Bottom of the lowest band, from local energies, in an orthorhombic lattice with space group Pmma

A particle in the infinite continuum has H = −∇² + V, where

V = −C₁ − C₂ + C₃
C₁ = cos y
C₂ = cos y cos z
C₃ = sin x sin z

The coordinates are the phases bᵢ·r of the cell's reciprocal basis, so ∇² = ∂x² + 0.75∂y² + 1.25∂z², with energies in units of ħ²b₁²/2m. Reciprocal vectors G = (h, j, l) have integer entries, and |G|² = h² + 0.75j² + 1.25l². Bound the least energy E₀, which is measured from V's mean.

Bounds are rounded outwards (lower ones down, upper ones up). Percentages come from the printed numbers.

Term by term V ≥ −(1×1 + 1×1 + 1×1) = −3, and subdividing the cell proves V ≥ v = −2.42. To improve on E₀ ≥ −2.42, write H = (∇ + ∇S)†·(∇ + ∇S) + ε, with S real and periodic. Here ε = V + ∇²S − |∇S|² is the local energy of exp(−S). The first term is nonnegative and annihilates exp(−S), so min ε ≤ E₀ ≤ max ε (Barta).

Build S from C₁, C₂ and C₃. Each symmetrized wave C below has −∇²C = tC, so its coefficient in ∇Cᵢ·∇Cⱼ is that in CᵢCⱼ times (tᵢ + tⱼ − t)/2.

wave | t | size at most
C₁ | 0.75 | 1
C₂ | 2 | 1
C₃ | 2.25 | 1
C₄ = cos z | 1.25 | 1
C₅ = sin x cos y sin z | 3 | 1
C₆ = cos 2y | 3 | 1
C₇ = cos 2x | 4 | 1
C₈ = cos 2y cos z | 4.25 | 1
C₉ = cos 2z | 5 | 1
C₁₀ = sin x cos y sin 2z | 6.75 | 1
C₁₁ = cos 2y cos 2z | 8 | 1
C₁₂ = cos 2x cos 2z | 9 | 1

C₁² = 1/2 + (1/2) C₆, so |∇C₁|² = 3/8 − (3/8) C₆
C₁C₂ = (1/2) C₄ + (1/2) C₈, so ∇C₁·∇C₂ = (3/8) C₄ − (3/8) C₈
C₁C₃ = C₅, so ∇C₁·∇C₃ = 0
C₂² = 1/4 + (1/4) C₆ + (1/4) C₉ + (1/4) C₁₁, so |∇C₂|² = 1/2 + (1/8) C₆ − (1/8) C₉ − (1/2) C₁₁
C₂C₃ = (1/2) C₁₀, so ∇C₂·∇C₃ = −(5/8) C₁₀
C₃² = 1/4 − (1/4) C₇ − (1/4) C₉ + (1/4) C₁₂, so |∇C₃|² = 9/16 − (1/16) C₇ + (1/16) C₉ − (9/16) C₁₂

For S = s₁C₁ + s₂C₂ + s₃C₃, ε has mean −0.375 s₁² − 0.5 s₂² − 0.5625 s₃², and its terms include C₁ times −1 − 0.75 s₁, C₂ times −1 − 2 s₂ and C₃ times 1 − 2.25 s₃.

The coefficients −4/3, −0.5 and 4/9 would make ∇²S cancel V. Tuned for a term-by-term estimate, S = −0.26 C₁ − 0.45 C₂ + 0.44 C₃ gives
ε = −0.2355 − 0.805 C₁ − 0.1 C₂ + 0.01 C₃ − 0.08775 C₄ + 0.0000375 C₆ + 0.0121 C₇ + 0.08775 C₈ + 0.0132125 C₉ − 0.2475 C₁₀ + 0.10125 C₁₁ + 0.1089 C₁₂.
The waves add up to at most 1.5735 in size, so E₀ ≥ −1.809.

Tuned for the true minimum, S = −0.53 C₁ − 0.39 C₂ + 0.34 C₃ gives
ε = −0.2464125 − 0.6025 C₁ − 0.22 C₂ + 0.235 C₃ − 0.155025 C₄ + 0.086325 C₆ + 0.007225 C₇ + 0.155025 C₈ + 0.0117875 C₉ − 0.16575 C₁₀ + 0.07605 C₁₁ + 0.065025 C₁₂.
At (π/2, 0, 3π/2), ε ≈ −1.028, and subdivision proves −1.047 ≤ ε ≤ 0.93 everywhere.

Since min ε is concave in S, it can be maximized numerically, and then proved by subdivision. The listed waves join S in order of their terms' sizes in the last ε above. The shortfall is measured from the upper end of −0.73023 ≤ E₀ ≤ −0.73022, which Ritz's method and a Schur complement give in 688 fully symmetric functions (the ground state is positive, so it has that symmetry).

waves in S | rounded coefficients of C₁, C₂, C₃ | E₀ ≥ | relative shortfall | time
C₁, C₂ and C₃ | −0.53, −0.39, 0.34 | −1.046 | 43% | 51 ms
+ C₄, C₁₀ | −0.76, −0.20, 0.38 | −0.905 | 24% | 0.1 s
+ C₆, C₈, C₁₁ | −0.95, −0.28, 0.37 | −0.851 | 17% | 0.2 s
+ C₅, C₇, C₉, C₁₂ | −0.87, −0.31, 0.37 | −0.803 | 10% | 0.6 s
+ 12 more from the previous row's ε | −1.0, −0.33, 0.41 | −0.757 | 3.7% | 0.7 s
+ 24 more from the previous row's ε | −1.1, −0.36, 0.43 | −0.7351 | 0.67% | 1.5 s

Add one wave to C₁, C₂ and C₃ and optimize again, for six of the nine others. C₄ with a rounded coefficient of −0.22 gives E₀ ≥ −0.941 (removing 33% of the shortfall), C₆ with 0.051 gives −1.005 (13%), C₈ with 0.057 gives −0.940 (34%), C₁₀ with −0.016 gives −1.028 (5.7%), C₁₁ with 0.020 gives −0.997 (16%) and C₁₂ with 0.0086 gives −1.012 (11%).

Second-order perturbation theory gives −1²×(1/2)/0.75 − 1²×(1/4)/2 − 1²×(1/4)/2.25 ≈ −0.9028, which is provably too low, by about 24% of |E₀|.